The curvature of the energy in N for the spin-3/2 XXZ model on an open chain of four sites

The bonds ⟨ij⟩ are 1–2, 2–3, 3–4. H = Σ J [SᵢˣSⱼˣ + SᵢʸSⱼʸ + Δ SᵢᶻSⱼᶻ], in the sector whose total Sᶻ is N below its maximum. With E(N) the lowest eigenvalue, is G = E(N + 1) + E(N − 1) − 2E(N) positive?
  (a) N = 2; J = 4; Δ = 1/2
  (b) N = 2; J = 4; Δ = 0

Bounds are rounded outwards (lower ones down, upper ones up). Percentages come from the rounded numbers as printed.

(a) Take N = 1. Turn sites 1 and 3 by π about z, which reverses the sign of the transverse terms (Marshall). Label each site by its number m of steps down from Sᶻ = 3/2, and write each coefficient as ψ times the root of the product of the binomial coefficients C(3, m). No off-diagonal element is positive, so by Perron–Frobenius some ground state is nonnegative and has every symmetry. Up to the site permutation (1 4)(2 3), the amplitudes (with their weights) are ψ₁ on 1000 (6), ψ₂ on 0100 (6). The weight w counts the configurations that share an amplitude, times that product. H is symmetric for the squared norm Σ wψ², and ⟨H⟩ = Σ wψ(Hψ)/Σ wψ². On the amplitudes, H acts as
  (Hψ)₁ = (21/2)ψ₁ − 6ψ₂
  (Hψ)₂ = −6ψ₁ + (3/2)ψ₂
For any positive ψ, the lowest level is a weighted average of the entry-by-entry ratios Hψ/ψ, as the overlap of ψ with that nonnegative ground state shows. So the least ratio is a lower bound (Barta), while ⟨H⟩ is an upper bound. ψ = (1, 2) gives Hψ = (−3/2, −3), and the ratios are all equal, so E(1) = −3/2.

Take N = 2. The amplitudes (with their weights) are ψ₁ on 2000 (6), ψ₂ on 1100 (18), ψ₃ on 1010 (18), ψ₄ on 1001 (9), ψ₅ on 0200 (6), ψ₆ on 0110 (9). Now
  (Hψ)₁ = (15/2)ψ₁ − 12ψ₂
  (Hψ)₂ = −4ψ₁ + (13/2)ψ₂ − 6ψ₃ − 4ψ₅
  (Hψ)₃ = −6ψ₂ + (9/2)ψ₃ − 6ψ₄ − 6ψ₆
  (Hψ)₄ = −12ψ₃ + (15/2)ψ₄
  (Hψ)₅ = −12ψ₂ + (3/2)ψ₅ − 12ψ₆
  (Hψ)₆ = −12ψ₃ − 8ψ₅ + (7/2)ψ₆
ψ = (9, 15, 19, 11, 37, 31) gives Hψ = (−225/2, −401/2, −513/2, −291/2, −993/2, −831/2), with ratios of about −12.5, −13.37, −13.5, −13.23, −13.42, −13.40. The least gives E(2) ≥ −27/2 = −13.5, and ⟨H⟩ = (−6075 − 54135 − 87723 − 28809/2 − 110223 − 231849/2)/(486 + 4050 + 6498 + 1089 + 8214 + 8649) ≤ −13.4025.

Take N = 3. The amplitudes (with their weights) are ψ₁ on 3000 (2), ψ₂ on 2100 (18), ψ₃ on 2010 (18), ψ₄ on 2001 (18), ψ₅ on 1200 (18), ψ₆ on 1110 (54), ψ₇ on 1101 (54), ψ₈ on 1020 (18), ψ₉ on 0300 (2), ψ₁₀ on 0210 (18). Now
  (Hψ)₁ = (9/2)ψ₁ − 18ψ₂
  (Hψ)₂ = −2ψ₁ + (11/2)ψ₂ − 6ψ₃ − 8ψ₅
  (Hψ)₃ = −6ψ₂ + (3/2)ψ₃ − 6ψ₄ − 12ψ₆
  (Hψ)₄ = −6ψ₃ + (9/2)ψ₄ − 12ψ₇
  (Hψ)₅ = −8ψ₂ + (5/2)ψ₅ − 12ψ₆ − 2ψ₉
  (Hψ)₆ = −4ψ₃ − 4ψ₅ + (5/2)ψ₆ − 6ψ₇ − 4ψ₈ − 4ψ₁₀
  (Hψ)₇ = −4ψ₄ − 6ψ₆ − (5/2)ψ₇ − 4ψ₈
  (Hψ)₈ = −12ψ₆ − 12ψ₇ − (3/2)ψ₈ − 6ψ₁₀
  (Hψ)₉ = −18ψ₅ − (9/2)ψ₉ − 18ψ₁₀
  (Hψ)₁₀ = −12ψ₆ − 6ψ₈ − 2ψ₉ − (17/2)ψ₁₀
ψ = (4, 6, 9, 6, 10, 11, 8, 17, 31, 21) gives Hψ = (−90, −109, −381/2, −123, −217, −497/2, −178, −759/2, −1395/2, −949/2), with ratios of about −22.5, −18.17, −21.17, −20.5, −21.7, −22.59, −22.25, −22.32, −22.5, −22.60. The least gives E(3) ≥ −949/42 ≥ −22.5953, and ⟨H⟩ = (−720 − 11772 − 30861 − 13284 − 39060 − 147609 − 76896 − 116127 − 43245 − 179361)/(32 + 648 + 1458 + 648 + 1800 + 6534 + 3456 + 5202 + 1922 + 7938) ≤ −22.2327.

Hence G ≥ −22.5953 − 1.5 − 2·(−13.4025) = 2.7097 and G ≤ −22.2327 − 1.5 − 2·(−13.5) = 3.2673, a range of 18% of the uncertified numerical value 3.039. So G > 0, and at any chemical potential μ strictly between −11.9025 and −9.1928, E − μN is lower at N = 2 than at 1 or 3.

(b) Take N = 1. Up to the site permutation (1 4)(2 3), the amplitudes (with their weights) are ψ₁ on 1000 (6), ψ₂ on 0100 (6). Now
  (Hψ)₁ = −6ψ₂
  (Hψ)₂ = −6ψ₁ − 6ψ₂
ψ = (13, 21) gives Hψ = (−126, −204), with ratios of about −9.69, −9.71. The least gives E(1) ≥ −68/7 ≥ −9.7143, and ⟨H⟩ = (−9828 − 25704)/(1014 + 2646) = −2961/305 ≤ −9.7081.

Take N = 2. The amplitudes (with their weights) are ψ₁ on 2000 (6), ψ₂ on 1100 (18), ψ₃ on 1010 (18), ψ₄ on 1001 (9), ψ₅ on 0200 (6), ψ₆ on 0110 (9). Now
  (Hψ)₁ = −12ψ₂
  (Hψ)₂ = −4ψ₁ − 6ψ₃ − 4ψ₅
  (Hψ)₃ = −6ψ₂ − 6ψ₄ − 6ψ₆
  (Hψ)₄ = −12ψ₃
  (Hψ)₅ = −12ψ₂ − 12ψ₆
  (Hψ)₆ = −12ψ₃ − 8ψ₅
ψ = (9, 13, 16, 11, 24, 22) gives Hψ = (−156, −228, −276, −192, −420, −384), with ratios of about −17.33, −17.54, −17.25, −17.45, −17.5, −17.45. The least gives E(2) ≥ −228/13 ≥ −17.5385, and ⟨H⟩ = (−8424 − 53352 − 79488 − 19008 − 60480 − 76032)/(486 + 3042 + 4608 + 1089 + 3456 + 4356) ≤ −17.4199.

Take N = 3. The amplitudes (with their weights) are ψ₁ on 3000 (2), ψ₂ on 2100 (18), ψ₃ on 2010 (18), ψ₄ on 2001 (18), ψ₅ on 1200 (18), ψ₆ on 1110 (54), ψ₇ on 1101 (54), ψ₈ on 1020 (18), ψ₉ on 0300 (2), ψ₁₀ on 0210 (18). Now
  (Hψ)₁ = −18ψ₂
  (Hψ)₂ = −2ψ₁ − 6ψ₃ − 8ψ₅
  (Hψ)₃ = −6ψ₂ − 6ψ₄ − 12ψ₆
  (Hψ)₄ = −6ψ₃ − 12ψ₇
  (Hψ)₅ = −8ψ₂ − 12ψ₆ − 2ψ₉
  (Hψ)₆ = −4ψ₃ − 4ψ₅ − 6ψ₇ − 4ψ₈ − 4ψ₁₀
  (Hψ)₇ = −4ψ₄ − 6ψ₆ − 6ψ₇ − 4ψ₈
  (Hψ)₈ = −12ψ₆ − 12ψ₇ − 6ψ₁₀
  (Hψ)₉ = −18ψ₅ − 18ψ₁₀
  (Hψ)₁₀ = −12ψ₆ − 6ψ₈ − 2ψ₉ − 8ψ₁₀
ψ = (8, 10, 15, 12, 16, 18, 15, 24, 34, 28) gives Hψ = (−180, −234, −348, −270, −364, −422, −342, −564, −792, −652), with ratios of about −22.5, −23.4, −23.2, −22.5, −22.75, −23.44, −22.8, −23.5, −23.29, −23.29. The least gives E(3) ≥ −47/2 = −23.5, and ⟨H⟩ = (−2880 − 42120 − 93960 − 58320 − 104832 − 410184 − 277020 − 243648 − 53856 − 328608)/(128 + 1800 + 4050 + 2592 + 4608 + 17496 + 12150 + 10368 + 2312 + 14112) ≤ −23.2048.

Hence G ≥ −23.5 − 9.7143 − 2·(−17.4199) = 1.6255 and G ≤ −23.2048 − 9.7081 − 2·(−17.5385) = 2.1641, a range of 28% of the numerical value 1.923. So G > 0, and at any chemical potential μ strictly between −7.7056 and −6.0801, E − μN is lower at N = 2 than at 1 or 3.